Lower bounds from spin-reflection positivity for butalene in the Pariser–Parr–Pople model

The molecule is C₆H₄, with the SMILES C1=CC2=C1C=C2. Its six carbons, numbered in that order, have one π orbital each, and the seven bonds are 1–2–3–4–5–6, 1–4 and 3–6. The Hamiltonian is H = −t Σ hᵢⱼ + U Σ nᵢ↑nᵢ↓ + Σ Vᵢⱼ(nᵢ − 1)(nⱼ − 1), where hᵢⱼ = Σσ (c†ᵢσ cⱼσ + h.c.) hops along a bond. Here t = 2.4 eV and U = 8 eV. The geometry is idealized as flat, with bonds of 1.4 Å and regular rings. The last sum has each pair of atoms once. At r Å apart, Vᵢⱼ is the screened form U/(2√(1 + 0.6117r²)) rounded to 0.01 eV, which at the shortest distances gives 2.70 eV at 1.40 Å, 2.17 eV at 1.98 Å and 1.66 eV at 2.80 Å.

E(M) is the lowest energy of this finite lattice model with six π electrons and Sᶻ = M, that is, with total spin at least M. We certify these energies and the spin gap.

Bounds are rounded outwards (lower ones down, upper ones up), unless marked ≈. Differences and percentages come from the printed numbers, and errors marked < are rounded up.

Atoms 1, 3 and 5 form one sublattice, against three in the other, and we start from half the difference, M = 0. Exchange particles and holes for the down spins, with a sign on one sublattice. A state becomes a 20×20 matrix W, indexed by the occupations a of three up electrons and b of three down holes. H acts as L(W) = TW + WT + D∘W, where T is the spinless hopping, ∘ multiplies entries, and D(a, b) = ½Σᵢⱼ Vᵢⱼ(aᵢ − bᵢ)(aⱼ − bⱼ) with Vᵢᵢ = 8 eV. Moving one electron from atom 1 to 2 costs D = 8 − 2.7 = 5.3 eV. The matrix V has no eigenvalue below 4.62 eV, so the cross term −a·Vb is minus a Gram matrix.

Replacing a Hermitian W by |W| can't raise that term and changes no other, so some lowest state has W₀ ⪰ 0 (Lieb). If W ≻ 0 and L(W) ⪰ eW, then E(0) tr(W₀W) = tr(W₀L(W)) ≥ e tr(W₀W). This matrix form of Barta's bound needs only 20×20 factorizations for 400 amplitudes. The Hückel levels are ±5.794, ±2.400 and ±0.994 eV. W = 1 has L(W) = 2T, so the lowest three give e ≈ 2×(−9.188) = −18.376 eV. The best determinant found gives −10.57658 eV and a converged Lanczos vector −11.74821 eV. Errors below are measured from the latter, as shares of the correlation energy between the two, 1.17163 eV.

The matrix exp(−βT) is a projected spin-density-wave state, and multiplying its entries by exp(−gD), a Jastrow factor, keeps it positive (β and g are in 1/eV). With tr W² = 1 and δ = 10⁻⁷ added to the diagonal, the largest e and the Rayleigh quotient bracket E(0) (a dash is below −100):

β | g = 0 | g = 0.02 | g = 0.05 | g = 0.07 | g = 0.1
0.2 | [−13.4, −10.3] | [−13.5, −10.0] | [−13.9, −9.4] | [−14.2, −8.9] | [−14.6, −8.1]
0.4 | [–, −11.14] | [−33, −11.36] | [−12.44, −11.36] | [−12.60, −11.18] | [−13.1, −10.6]
0.5 | [–, −11.03] | [−48, −11.37] | [−13.5, −11.57] | [−12.34, −11.50] | [−12.74, −11.14]
1 | [–, −10.4] | [−86, −10.97] | [−29, −11.47] | [−20.1, −11.61] | [−15.2, −11.55]
2 | [–, −10.1] | [–, −10.7] | [−48, −11.26] | [−32, −11.44] | [−27, −11.46]
5 | [–, −10.1] | [–, −10.6] | [–, −11.23] | [–, −11.42] | [–, −11.44]

The best lower bound here, at β = 0.5 and g = 0.07, errs by 51%, and the best upper bound, at β = 1 and g = 0.07, by 12%. The latter state's own lower bound is worse than that of W = 1. Lanczos vectors grown from W = 1 needn't be positive, so δ is tuned for their lower bounds.

steps | least eigenvalue of W | δ | E(0) ≥ | error | E(0) ≤ | error
4 | −0.01 | 0.1 | −12.98 | 105% | −11.021 | 62%
8 | 0.005 | 0.03 | −12.15 | 34% | −11.7387 | 0.81%
12 | 0.006 | 0.003 | −11.785 | 3.1% | −11.74810 | 0.0094%
16 | 0.006 | 3×10⁻⁴ | −11.7561 | 0.67% | −11.74821 | <0.0009%

After 33 Lanczos steps, W's eigenvalues begin 0.903, 0.310, 0.191, 0.126 and 0.104. With δ = 10⁻⁷ it proves −11.74822 ≤ E(0) ≤ −11.74821 eV, in 0.01 s. Other sectors go the same way.

M | size of W | free electrons | E(M) ≥ | E(M) ≤ | E(M) − E(M − 1)
0 | 20 | −18.376 | −11.7483 | −11.7482 | –
1 | 15 | −16.388 | −10.5191 | −10.5190 | [1.2291, 1.2293]
2 | 6 | −11.588 | −7.5888 | −7.5887 | [2.9302, 2.9304]
3 | 1 | 0.000 | 0.0000 | 0.0000 | [7.5887, 7.5888]

So the ground state is a singlet, and the lowest state of higher spin is 1.2291 to 1.2293 eV above it, against 1.988 eV for free electrons.